A moment bootstrap for the Hubbard model on the zigzag ladder at n = 4/3

Spin-½ electrons move on an infinite one-dimensional lattice. The bonds are of two types:
  α (first neighbours): j–(j+1), with t = 1
  β (second neighbours): j–(j+2), with t = −1
Each site has four bonds.

  H = −Σ_bonds t T_ij + Σ_sites U d_i,

with T_ij = Σ_σ (c†_iσ c_jσ + h.c.), n_i = n_i↑ + n_i↓ and d_i = n_i↑ n_i↓. Here U = 4. There are n = 4/3 electrons per site, and e is the ground-state energy per site. Which families of operators raise the lower bound on e most?

Bounds on e are rounded outwards (lower ones down, upper ones up). Gaps and percentages come from the rounded bounds.

For any operators O_a, the matrix ⟨O_a† O_b⟩ is positive semidefinite. The expectation values (moments) of a ground state averaged over the symmetries of H obey this. So the least energy of all symmetric moments that do, and that have the given density, is a lower bound, which a sum of squares certifies. The equation of motion
  [c_2↑, H] = [c_0↑ + c_4↑] − [c_1↑ + c_3↑] + 4 n_2↓ c_2↑
suggests which O to try.

Positive density matrices on single bonds, kept throughout, give e ≥ −1.0411. At that optimum the amplitudes g = ⟨c†_i↑ c_j↑⟩ around a site have Σg² = 4 × 0.3284² ≈ 0.431, above Pauli's limit ⟨n↑⟩(1 − ⟨n↑⟩) = 0.667 × 0.333 ≈ 0.222. Operators are taken from windows: those of radius 0 to 2, counted in bonds, around the sites 0 2 hold 2, 7 and 11 sites. Taking as O every c_i and c†_i in the largest window gives −0.3201. That optimum has Σg² = 2 × 0.2204² + 2 × 0.1974² ≈ 0.175. The site is empty, spin up, spin down or doubly occupied with probabilities 0.0045, 0.32885, 0.32885 and 0.3378, for which Cauchy–Schwarz allows 0.32885(√0.0045 + √0.3378)² ≈ 0.138, so no state has these moments. Adding b_iσ = (2n_i,−σ − 1)c_iσ gives −0.1075. With windows of radius 0, 1 and 2 this bound is −1.0411, −0.1745 and −0.1075.

Upper bounds come from trial states. Uncorrelated sites, filled at random so as to minimize just the on-site terms, have energy 4/3. A Hartree–Fock state in a tripled cell (local spins up to 0.14, hardly any net spin, densities that differ by up to 0.08 on equivalent sites) gives e ≤ 0.1144. Matrix-product states of bond dimension 16, 40 and 100 give e ≤ 0.0111, 0.0000 and −0.0026. A gap is the distance from a lower bound to −0.0026, relative to the energy 4/3 + 0.0026 ≈ 1.3359 gained over the uncorrelated sites.

Each round now tries every remaining family and keeps the best. One-site operators fill the window of radius 2, and the others that of radius 1, which has 11 bonds. Here a pair i, j is a bond; a triple i, j, k is any three connected sites; l is two bonds from i; ñ_i = n_i − 1; S is the spin. Adjoints and all spin components are included. The 4-site ρ is the density matrix of the sites 0 1 2 3. A ground state also has ⟨[H, O]⟩ = 0, which is tried for number-conserving O of low degree whose equation needs no new moments. Trials above a size limit were skipped. Each entry is the rise of the rounded lower bound, in percent of the distance 0.1049 from −0.1075 to the upper bound, and 0 stands for anything under 0.05.
family | new moments at first | round 1 | round 2 | round 3 | round 4 | round 5
{n_i, n_i², S_i, c†_i c_j} | 120 | 6.2 | 0 | 0.8 | not tried | not tried
{c_i c_i, c_i c_j} | 50 | 0 | 0 | 0.6 | 0.2 | 0.2
ñ_i c_j | 95 | 15.5 | 3.1 | not tried | not tried | not tried
S_i c_j | 127 | 40.6 | kept | kept | kept | kept
c†_i c_j c_j | 99 | 12.0 | 2.3 | not tried | not tried | not tried
S_i S_j | 33 | 0 | 0 | 0 | 0 | 0
ñ_i ñ_j | 15 | 0 | 0 | 0 | 0 | 0
S_i b_j | 127 | 19.3 | 3.6 | not tried | not tried | not tried
ñ_i b_j | 95 | 9.2 | 0.9 | not tried | not tried | not tried
c†_i c_j c_k | 838 | 21.4 | 11.3 | kept | kept | kept
ñ_i c_l | 76 | 10.3 | 1.1 | 2.1 | not tried | not tried
S_i S_l | 25 | 0 | 0 | 0 | 0 | 0
4-site ρ | 451 | 18.7 | 2.7 | 2.3 | kept | kept
⟨[H, O]⟩ = 0 | 0 | no equations | no equations | 0.5 | 0.4 | kept
Once c†_i c_j c_k is in, the gain from {n_i, n_i², S_i, c†_i c_j} grows from 0% to 0.8%. Most of what 4-site ρ offered in round 1 is also supplied by S_i c_j. Most of what S_i b_j offered in round 1 is also supplied by S_i c_j.

In the ladder each row adds to those above it. The last columns are some uncertified means at one optimum. Sums and limits use their unrounded values.
added | moments | largest matrix | seconds for this solve alone | lower bound | gap | d_i | T_ij on α | T_ij on β | S_i·S_j on α | S_i·S_j on β | Σg² | its Cauchy–Schwarz limit
bonds only | 18 | 4 | <0.1 | −1.0411 | 78% | 0.396 | 1.313 | −1.313 | −0.155 | −0.155 | 0.431 | 0.210
c_i | 26 | 11 | <0.1 | −0.3201 | 24% | 0.338 | 0.882 | −0.789 | −0.243 | −0.200 | 0.175 | 0.138
b_i | 42 | 22 | <0.1 | −0.1075 | 7.9% | 0.371 | 0.888 | −0.703 | −0.315 | −0.144 | 0.160 | 0.191
S_i c_j | 169 | 44 | 0.1 | −0.0649 | 4.7% | 0.381 | 0.973 | −0.615 | −0.157 | −0.049 | 0.166 | 0.199
c†_i c_j c_k | 1219 | 140 | 7 | −0.0530 | 3.8% | 0.384 | 0.971 | −0.617 | −0.150 | −0.047 | 0.165 | 0.202
4-site ρ | 1556 | 140 | 13 | −0.0506 | 3.6% | 0.384 | 0.976 | −0.611 | −0.152 | −0.046 | 0.166 | 0.202
⟨[H, O]⟩ = 0 | 1556 | 140 | 13 | −0.0502 | 3.6% | 0.385 | 0.980 | −0.611 | −0.151 | −0.046 | 0.167 | 0.203
{c_i c_i, c_i c_j} | 1570 | 140 | 11 | −0.0500 | 3.5% | 0.385 | 0.980 | −0.611 | −0.151 | −0.046 | 0.167 | 0.203
A spin with four neighbours has Σ_j S_i·S_j ≥ −1.5. In the row 'b_i', a site holds a spin with probability 0.591, which allows −0.887, yet the sum is −0.916. The later rows respect this to 0.01.

From the bound −0.0500 after round 5, leaving out c_i costs 0.0828; b_i costs 0.0304; S_i c_j costs 0.0121; c†_i c_j c_k costs 0.0118; 4-site ρ costs 0.0020; ⟨[H, O]⟩ = 0 costs 0.0004; {c_i c_i, c_i c_j} costs 0.0002.

The gap 0.0474 of the best bound splits among the terms of H by the difference of their uncertified means:
term | coefficient per site | mean in the bound | in the best trial state | part of the gap
d_i | 4 | 0.3852 | 0.3869 | 0.007
T_ij on α bonds | −1 | 0.9804 | 1.0073 | −0.027
T_ij on β bonds | 1 | −0.6105 | −0.5431 | 0.067

Result: −0.0500 ≤ e ≤ −0.0026, a gap of 3.5%. The best mean-field energy found, 0.1144, is too high by 0.1170 to 0.1644.